Stretching zero-point energy of dimethyl disulfide

Consider the 9 bonds of dimethyl disulfide (SMILES CSSC), with the dihedral C–S–S–C near 90°, leaving out all other motion: 1 and 2 are C–S (1.831 Å, a = 1.64 Å⁻¹); 3 is S–S (2.083 Å, a = 1.66 Å⁻¹); 4 and 5 are C–H (1.102 Å, a = 1.93 Å⁻¹); 6 and 7 are C–H (1.099 Å, a = 1.95 Å⁻¹); 8 and 9 are C–H (1.099 Å, a = 1.95 Å⁻¹). With Δrᵢ a bond's extension and aᵢ its Morse parameter, let xᵢ = aᵢΔrᵢ ∈ ℝ, pᵢ = −i∂/∂xᵢ and yᵢ = 1 − exp(−xᵢ). Wilson's kinetic matrix and B3LYP/def2-SVP force constants, rounded and without couplings under 0.4%, give symmetric matrices g and f. In cm⁻¹, H = p·gp + y·fy, with

p·gp = 5.2(p₁² + p₂²) + 2.91p₃² + 67.5(p₄² + p₅²) + 68.9(p₆² + p₇² + p₈² + p₉²) − 0.64(p₁p₃ + p₂p₃) − 2.4(p₁p₄ + p₂p₅) − 3.3(p₁p₆ + p₂p₇) − 3.2(p₁p₈ + p₂p₉) − 3.4(p₄p₆ + p₅p₇) − 3.5(p₄p₈ + p₅p₉) − 3.7(p₆p₈ + p₇p₉),
y·fy = 27600(y₁² + y₂²) + 21600y₃² + 35900(y₄² + y₅²) + 35300(y₆² + y₇²) + 35600(y₈² + y₉²) + 290y₁y₂ + 2600(y₁y₃ + y₂y₃) + 990(y₁y₄ + y₂y₅) + 1100(y₁y₆ + y₂y₇) + 1000(y₁y₈ + y₂y₉).

Bound its lowest eigenvalue E. All claims are about this model, not about experiment.

Bounds, including any figure marked "at least", are rounded outwards (lower ones down, upper ones up); within lower bounds, ε and d·η/2 are rounded up, and the bonds' energies down. The percentages below come from the printed numbers.

Uncoupled, each bond would be a Morse oscillator with energy √(gᵢᵢfᵢᵢ) − gᵢᵢ/4, in all 2·377.540 + 249.983 + 2·1539.804 + 2·1542.317 + 2·1548.930 = 10267.165. Since |2gᵢⱼpᵢpⱼ| ≤ ε(gᵢᵢpᵢ² + gⱼⱼpⱼ²) for ε = |gᵢⱼ|/√(gᵢᵢgⱼⱼ), and likewise for f, paying for the cross terms leaves the shares (0.679, 0.679, 0.834, 0.884, 0.884, 0.86, 0.86, 0.862, 0.862) of the gᵢᵢ and (0.89, 0.89, 0.892, 0.984, 0.984, 0.982, 0.982, 0.984, 0.984) of the fᵢᵢ. So E ≥ 2·293.61 + 215.63 + 2·1436.93 + 2·1418.37 + 2·1427.55 = 9368.55, and with one quantum in bond 3 the next level is at least 9796.18.

Completing a square with any vector field F(x) gives p·gp ≥ div F − F·g⁻¹F. Take F = N(y − η) for a matrix N with diagonal d, so that div F = Σdᵢ(1 − yᵢ), and put η = f⁻¹d/2. What remains is a quadratic form, and

E ≥ tr N − d·η/2 whenever f − Nᵀg⁻¹N ⪰ 0.

For N = diag(300, 300, 233.4, 1491.1, 1491.1, 1482.9, 1482.9, 1489.5, 1489.5) that matrix has the pivots 9820, 9820, 2610, 2600, 2600, 2160, 2160, 192, 9.06, and E ≥ 9760.4 − 94.80. The choice N = √(gf) makes the matrix vanish. Its trace is half the sum of the harmonic frequencies 497.9, 748.1, 750.0, 3038.4, 3038.4, 3154.4, 3154.4, 3169.2, 3169.2, which before their rounding is at least 10360.030. It has d = (374.78, 374.78, 249.03, 1556.22, 1556.22, 1558.93, 1558.93, 1565.56, 1565.56) and η = (0.00530, 0.00530, 0.00513, 0.0216, 0.0216, 0.0220, 0.0220, 0.0219, 0.0219), whose unrounded values give d·η/2 ≤ 104.843.

From above, take the product of exp(−bᵢ(1 − mᵢ)xᵢ + bᵢyᵢ), with b = (72.85, 72.85, 86.15, 23.06, 23.06, 22.63, 22.63, 22.73, 22.73) and means ⟨y⟩ = m = (0.00537, 0.00537, 0.00516, 0.0216, 0.0216, 0.022, 0.022, 0.0219, 0.0219). Its energy is 5081.12 (kinetic) + 5082.19 (variances) + 104.86 (m·fm). Ritz's method multiplies it by polynomials in y. Each distance below is to the best opposite bound, 10255.187 or 10255.233, relative to the anharmonic correction 104.843.

method | bound | distance | time
N diagonal | ≥ 9665.60 | 562% | 40 ms
N on bonds that meet (37 entries) | ≥ 10253.1 | 2.0% | 50 ms
N full (81 entries) | ≥ 10255.187 | 0.044% | 60 ms
degree 0 (1 function) | ≤ 10268.2 | 12% | 50 ms
degree 2 (55 functions) | ≤ 10255.51 | 0.31% | 70 ms
degree 4 (715 functions) | ≤ 10255.236 | 0.047% | 100 ms
degree 6 (5005 functions) | ≤ 10255.233 | 0.044% | 500 ms

Temple's inequality cannot start, since 9796.18 is 459 below the trial energy. So 10255.187 ≤ E ≤ 10255.233 for dimethyl disulfide, and the uncoupled value is too high by at least 11.

Forcing some entries of N to zero, and maximizing its trace again, shows what the 5 kinds of pair with the largest |NᵢⱼNⱼᵢ| are worth; the loss is the fall in the lower bound. Couplings are relative to the geometric mean of the diagonal, and the correlation of the y's is the Ritz state's.

pairs | bonds | in g | in f | correlation | loss
(6,8) (7,9) | C–H, C–H | −0.027 | 0 | −0.013 | 83
(4,8) (5,9) | C–H, C–H | −0.026 | 0 | −0.013 | 79
(4,6) (5,7) | C–H, C–H | −0.025 | 0 | −0.012 | 77
(1,8) (2,9) | C–S, C–H | −0.085 | 0.016 | −0.041 | 110
(1,6) (2,7) | C–S, C–H | −0.087 | 0.018 | −0.042 | 110

For other masses, recalculate the full N, and the Ritz value at degree 6 with b and m adapted to the new g. A deuteron on bond 4 makes g₄₄ = 36.37 and 9848.021 ≤ E ≤ 9848.069. A deuteron on bond 6 makes g₆₆ = 37.12 and 9846.882 ≤ E ≤ 9846.932. A deuteron on bond 8 makes g₈₈ = 37.12 and 9845.183 ≤ E ≤ 9845.233. In this model deuterium therefore prefers bond 8 (C–H), by at least 1.6 cm⁻¹.

Gaps and ratios use the printed bounds unless stated. Intermediate decimals and uncertified values are each rounded from full precision. The final lower bound is that of the full N, kept to eight decimals.